Enclosing the natural occupation numbers of BrCl

BrCl has a bond of 2.17 Å, with z pointing from Br to Cl. Ĥ is the Coulomb Hamiltonian of 10 electrons (42 more are frozen) in 8 orbitals: 12σ² 5π⁴ 6π⁴ of Hartree–Fock (RHF) in cc-pVTZ, and the span of their 3 most occupied MP2 natural virtuals. Its rounded integrals define a finite-basis problem, not the continuum one. Energies are in mEh, with totals counted from E(RHF) = −3031.957 Eh. The Fock levels are 12σ −559 (54% on Cl), 5π −535 (67% on Cl), 6π −424 (66% on Br), 13σ 83 (55% on Br) and 7π 521. Percentages are uncertified weights of orbitals on atoms and, below, of vectors in excitations i → a of the RHF determinant (only the largest are listed).

ψ is the lowest of 326 ¹A₁ states (in C₂v), and n₁ ≥ … ≥ n₈ are the eigenvalues of its spin-summed one-electron density matrix. Given sharp floors L under its energy and β under the next level, bound them from the energies E and occupations of trial states φ: the normalized Møller–Plesset wavefunctions through a given order. Bounds are rounded outwards. Widths are taken from the printed bounds; other table entries, intermediate steps and diagnostics use unrounded values.

As an exception, sums of occupations come from their rounded bounds. The margin (±) from Weyl's inequality is rounded up.

The second ¹A₁ level (77% 6π² → 13σ²), rounded down, is β = 324. A verified Cholesky factorization of Ĥ − β plus a rank-one term proves that only ψ lies below it (this step needs the whole matrix, and is not timed below). A converged Temple bound gives L ≈ −48.662. By Eckart, the angle between φ and ψ has sin²θ ≤ (E − L)/(β − L). Half of any orbital's occupation is a probability, sin²α, and no measurement separates two states by more than their angle, so α moves by at most θ. By min–max this holds for each n_k.

Order 1 lies 3.4445 above L, so θ ≤ arcsin √(3.4445/372.662) ≈ 0.09629. Its n₆ = 0.0281 has α = 0.1187, so ψ's lies between 2 sin²(0.1187 − θ) and 2 sin²(0.1187 + θ), in [0.001, 0.092]. Its n₅ = 1.9721 has α = 1.4523, so ψ's lies between 2 sin²(1.4523 − θ) and 2 sin²(1.4523 + θ), in [1.909, 2]. Weyl's inequality with the trace distance gives only n₆ = 0.0281 ± 0.193, which does not even prove it positive. The last column divides by the uncertified true n₆ = 0.0495.
φ | dimension | ms to find φ | E − L | θ ≤ | true θ (uncertified) | n₅ of φ | of ψ | n₆ of φ | of ψ | width/n₆
RHF | 1 | <0.1 | 48.7 | 0.370 | 0.20 | 2 | [1.738, 2] | 0 | [0, 0.262] | 5.3
order 1 | 43 | 0.3 | 3.44 | 0.0963 | 0.056 | 1.9721 | [1.909, 2] | 0.0281 | [0.001, 0.092] | 1.8
order 2 | 249 | 0.5 | 0.309 | 0.0289 | 0.018 | 1.9584 | [1.940, 1.974] | 0.0423 | [0.027, 0.061] | 0.69
order 3 | 326 | 0.6 | 0.0435 | 0.0109 | 0.0073 | 1.9539 | [1.947, 1.961] | 0.0472 | [0.040, 0.055] | 0.30
order 4 | 326 | 0.8 | 0.00801 | 0.00464 | 0.0036 | 1.9528 | [1.9499, 1.9556] | 0.0487 | [0.0458, 0.0516] | 0.12
order 6 | 326 | 1 | 0.000585 | 0.00126 | 0.0012 | 1.9524 | [1.9516, 1.9532] | 0.0493 | [0.0485, 0.0502] | 0.034
order 8 | 326 | 1 | 7.19×10⁻⁵ | 0.000440 | 0.00042 | 1.9524 | [1.95213, 1.95267] | 0.0494 | [0.04916, 0.04971] | 0.011

With order 8's θ ≤ 0.000440:
occupation | φ's natural orbital | in φ | α | in ψ
n₁, n₂ | 88% 5π | 1.99620 | 1.52717 | [1.99611, 1.99628]
n₃, n₄ | 88% 6π | 1.98849 | 1.49487 | [1.98835, 1.98863]
n₅ | 100% 12σ | 1.95240 | 1.41591 | [1.95213, 1.95267]
n₆ | 100% 13σ | 0.04944 | 0.15788 | [0.04916, 0.04971]
n₇, n₈ | 100% 7π | 0.01439 | 0.08493 | [0.01424, 0.01455]

The weak occupations, from n₆ on, add up to [0.0776, 0.0789], while 10 less the others gives [0.0775, 0.0790]. Between 0.02 and 1.98, a common rule for choosing active orbitals, lie n₅ to n₆, and provably no others. Lowering L by 0.1 would widen n₆ to [0.039, 0.061], by 1 to [0.022, 0.087] and by 10 to [0, 0.199].

Varying Br–Cl, with new orbitals, order 8 gives:
Br–Cl | E − L | β − L | θ ≤ | n₅ of φ | of ψ | n₆ of φ | of ψ
2.17 Å | 7.19×10⁻⁵ | 373 | 0.000440 | 1.9524 (12σ) | [1.95213, 1.95267] | 0.0494 (13σ) | [0.04916, 0.04971]
2.50 Å | 0.000991 | 203 | 0.00222 | 1.8932 (12σ) | [1.8911, 1.8952] | 0.1103 (13σ) | [0.1083, 0.1124]
2.90 Å | 0.00897 | 89 | 0.0101 | 1.7319 (12σ) | [1.718, 1.746] | 0.2720 (13σ) | [0.258, 0.286]

So n₆ rises at each step from 2.17 Å to 2.90 Å.